12 repelling beads joined by 18 springs into a truncated tetrahedron

Classical beads a to l move in a plane. Each of the springs ab, ac, aj, bc, bg, cd, de, dl, ef, el, fg, fh, gh, hi, ij, ik, jk, kl has the energy r²/2, and each of the 66 pairs of beads adds 1/r, r being their distance. Springs can cross. Enclose the lowest energy E₀.

Bounds are rounded outwards (lower ones down, upper ones up), the best c down, and energies in other dimensions up. Unless stated otherwise, gaps come from the printed bounds.

For any w > 0, 1/r ≥ m(w) − wr²/2 with m = (3/2)w^(1/3), and equality at w = 1/r³. Giving each pair a weight w leaves Σ m(w) plus a quadratic form in the positions, with the matrix Ω = L − L(w), where L is the springs' graph Laplacian and L(w) that of the weights. So Ω ⪰ 0 proves E₀ ≥ Σ m(w).

Equal weights. The degrees are 3, 3, 3, 3, 3, 3, 3, 3, 3, 3, 3, 3, and det(λ − L) = λ(λ − 1)³(λ − 3)²(λ − 4)³(λ − 5)³. Its lowest nonzero root, 1, must cover the eigenvalue 12w of L(w), so w = 0.08333 (rounded down) and E₀ ≥ 43.24.

Paths. There are 18, 24, 24 pairs at graph distances D = 1, 2, 3. Try w = c/D³. By Cauchy–Schwarz a pair's r² is at most D times the sum of r² along a shortest path, so it loads each spring there by c/D², shared equally among such paths. The loads, divided by c, are
aj bg cd ef hi kl: 1 + 4/4 + 5/9 = 2.5556
ab ac bc de dl el fg fh gh ij ik jk: 1 + 2/4 + (7/2)/9 = 1.8889
Loads up to 1 keep Ω ⪰ 0, so c ≈ 0.3913. The unrounded c gives m ≈ 1.0971, 0.5486, 0.3657 and E₀ ≥ 41.69. Testing Ω directly allows c = 0.5492, for 46.67.

Free weights. E is convex in the Gram matrix of the beads, so its minimum in 11 dimensions is easy to find, and its unrounded distances give the best w, here rounded down.
pairs | D | r | w | m | r in 2D
ab ac bc de dl el fg fh gh ij ik jk | 1 | 1.230 | 0.537 | 1.2192 | 1.08–1.40
aj bg cd ef hi kl | 1 | 1.523 | 0.283 | 0.9848 | 1.52–1.92
ad ag ai ak bd bf bh bj ce cg cj cl df dk eg eh ek fi fl gi hj hk il jl | 2 | 2.389 | 0.0733 | 0.6278 | 1.80–2.83
ae af bk bl ch ci dh di ej fj gk gl | 3 | 3.016 | 0.0364 | 0.4971 | 1.36–3.82
ah al be bi cf ck dg dj ei fk gj hl | 3 | 2.753 | 0.0479 | 0.5448 | 2.43–3.55
Ω has the diagonal 1.181, 1.181, 1.181, 1.181, 1.181, 1.181, 1.181, 1.181, 1.181, 1.181, 1.181, 1.181, and exact elimination finds only the positive pivots 1.18, 1.00, 0.584, 0.503, 0.924, 0.657, 0.299, 0.165, 0.006, 0.006, 0.003. So E₀ ≥ 48.10. Weights of 14 digits (0.01 s) give 48.11, and with the best of 150 descents in 2D,
48.11 ≤ E₀ ≤ 50.64.

Relative to the upper bound, the gap is 15% with equal weights, 18% with paths, 7.8% with the best c and 5.0% with free weights. The relaxed optimum spans 3 dimensions (numerically), with Σx² = 10.3, 10.3, 10.3 along its principal axes. The trial has Σx² = 16.4, 16.4. Of the gap, from unrounded values, 2.4% is the quadratic form Ω, and the tangents lose 97.6%, led by the rows of ae (50.0%), ad (24.1%) and ab (10.1%). The best energies found in 1D (70.47) and in 3D (48.12) obey the same bound.